Band bottom of a square array of quantum dots with plane group p4gm

A particle in the infinite continuum has H = −∇²/(4π²) + V. The cell is spanned by perpendicular vectors of length 1. With centres in fractional coordinates, V = −1.5 in discs of radius 0.16 centred at (0.15, 0.35), (0.35, 0.85), (0.65, 0.15) and (0.85, 0.65); and V = 0 elsewhere. Bound its least energy E₀.

Bounds are rounded outwards (lower ones down, upper ones up), and each term in a sum's upper bound is rounded up. Percentage widths come from the printed numbers.

The discs fill f = 4×π×0.16² ≈ 0.3217 of the cell. So ⟨V⟩ ≈ −0.48255, its variance is σ² ≈ 0.4910, and −1.5 ≤ E₀ ≤ −0.482. Wave vectors are listed in the reciprocal basis, so exp(2πi G·r) is periodic for integers G = (h, j), and |G|² = h² + j². The ground state is periodic, and every wave but the constant has kinetic energy t = |G|² ≥ 1. Temple's bound fails, since 1 − 1.5 doesn't exceed ⟨V⟩. Capping all those t at 1 lowers H to 1 + V minus the projector on the constant. So E is a lower bound if 1 + V − E is positive, with harmonic mean at least 1. At E = −0.989 that mean is 1/(0.3217/0.489 + 0.6783/1.989) ≈ 1.0011.

The Fourier coefficients are V(G) = V f F S, where F = 2J₁(x)/x at x = 2π|G| × radius, and S is the mean of exp(−2πi G·r) over the centres. Let w sum |V(G)|² over a set of equivalent G, so that by Parseval the w total σ². Among the first shells, it vanishes for (1, 0) and (3, 0). Off the constant, H ≥ t − 1.5, so by the Schur complement any E below −0.5 with Σ w/(t − 1.5 − E) ≤ ⟨V⟩ − E is a lower bound. Try E = −0.625, with F and w calculated from unrounded values:

G | count | t | x | F | S | w | w/(t − 0.875) ≤
(1, 1) | 4 | 2 | 1.42 | 0.768 | −0.345 | 0.065531 | 0.0583
(2, 0) | 4 | 4 | 2.01 | 0.573 | −0.309 | 0.029200 | 0.0094
(2, 1) | 8 | 5 | 2.25 | 0.488 | −0.769 | 0.26283 | 0.0638
(2, 2) | 4 | 8 | 2.84 | 0.278 | 0.095 | 0.0006559 | 0.0001
(3, 1) | 8 | 10 | 3.18 | 0.170 | 0.559 | 0.01676 | 0.0019
(3, 2) | 8 | 13 | 3.62 | 0.047 | 0.294 | 0.000355 | 0.0001

The remaining 0.116, or 24% of σ², has t ≥ 16 and adds at most 0.0077. The total, 0.1413, is under ⟨V⟩ − E ≥ 0.1424, so E₀ ≥ −0.625, which beats −0.989.

In real space, cut out a disc of radius 0.212 around each dot, with a free (Neumann) wall, which can only lower the energy. These don't overlap, and H ≥ 0 between them. At E = −0.898 the radial solution J₀(qr) has q ≈ 4.875, no node, and u′/u ≈ −2.06 at r = 0.16. The outer solution, with decay rate 5.954 and no slope at the wall, has the lower value −2.07 there. Joined, they make a positive u with Hu ≥ Eu, so E₀ ≥ −0.898, which is no better than −0.625.

Now keep all waves below t = Λ, and write [g] for a function's matrix in them. Schur's bound subtracts ([V²] − [V]²)/(Λ − 1.5 − E) from [V]. Capping the kinetic energy at Λ replaces [V] by [1/(Λ + V − E)]⁻¹ − Λ + E, since a positive g is at least [1/g]⁻¹. Either way, E is a lower bound if t plus that matrix has no eigenvalue below E.

waves | Λ | Ritz (upper) | Schur | capped | width/(⟨V⟩ − E₀) | time
1 | 1 | −0.48 | −1.20 | −0.99 | 493% | 4 ms
9 | 4 | −0.51 | −0.67 | −0.64 | 126% | 4 ms
21 | 8 | −0.580 | −0.604 | −0.601 | 20% | 4 ms
69 | 25 | −0.5838 | −0.5890 | −0.5888 | 4.8% | 12 ms
193 | 64 | −0.5856 | −0.5867 | −0.5867 | 1.1% | 62 ms
593 | 193 | −0.58590 | −0.58610 | −0.58610 | 0.19% | 0.7 s

So −0.58610 ≤ E₀ ≤ −0.58590. From 69 waves on, the width falls about as Λ^−1.6. The Ritz state has kinetic energy 0.11, and 46% of its weight in the discs, which fill 32%.

Second-order perturbation theory has Σw/t ≈ 0.03277 + 0.00730 + 0.05257 + 0.00008 + 0.00168 + 0.00003, plus at most 0.0073. Its energy, in [−0.585, −0.576], is provably too high.

At other strengths:

V scaled by | ⟨V⟩ | capped, one wave | E₀ from 193 waves
−1 | 0.483 | 0.210 | [0.3949, 0.3958]
0.25 | −0.121 | −0.155 | [−0.1269, −0.1267]
1 | −0.483 | −0.989 | [−0.5867, −0.5856]
4 | −1.930 | −5.361 | [−3.516, −3.500]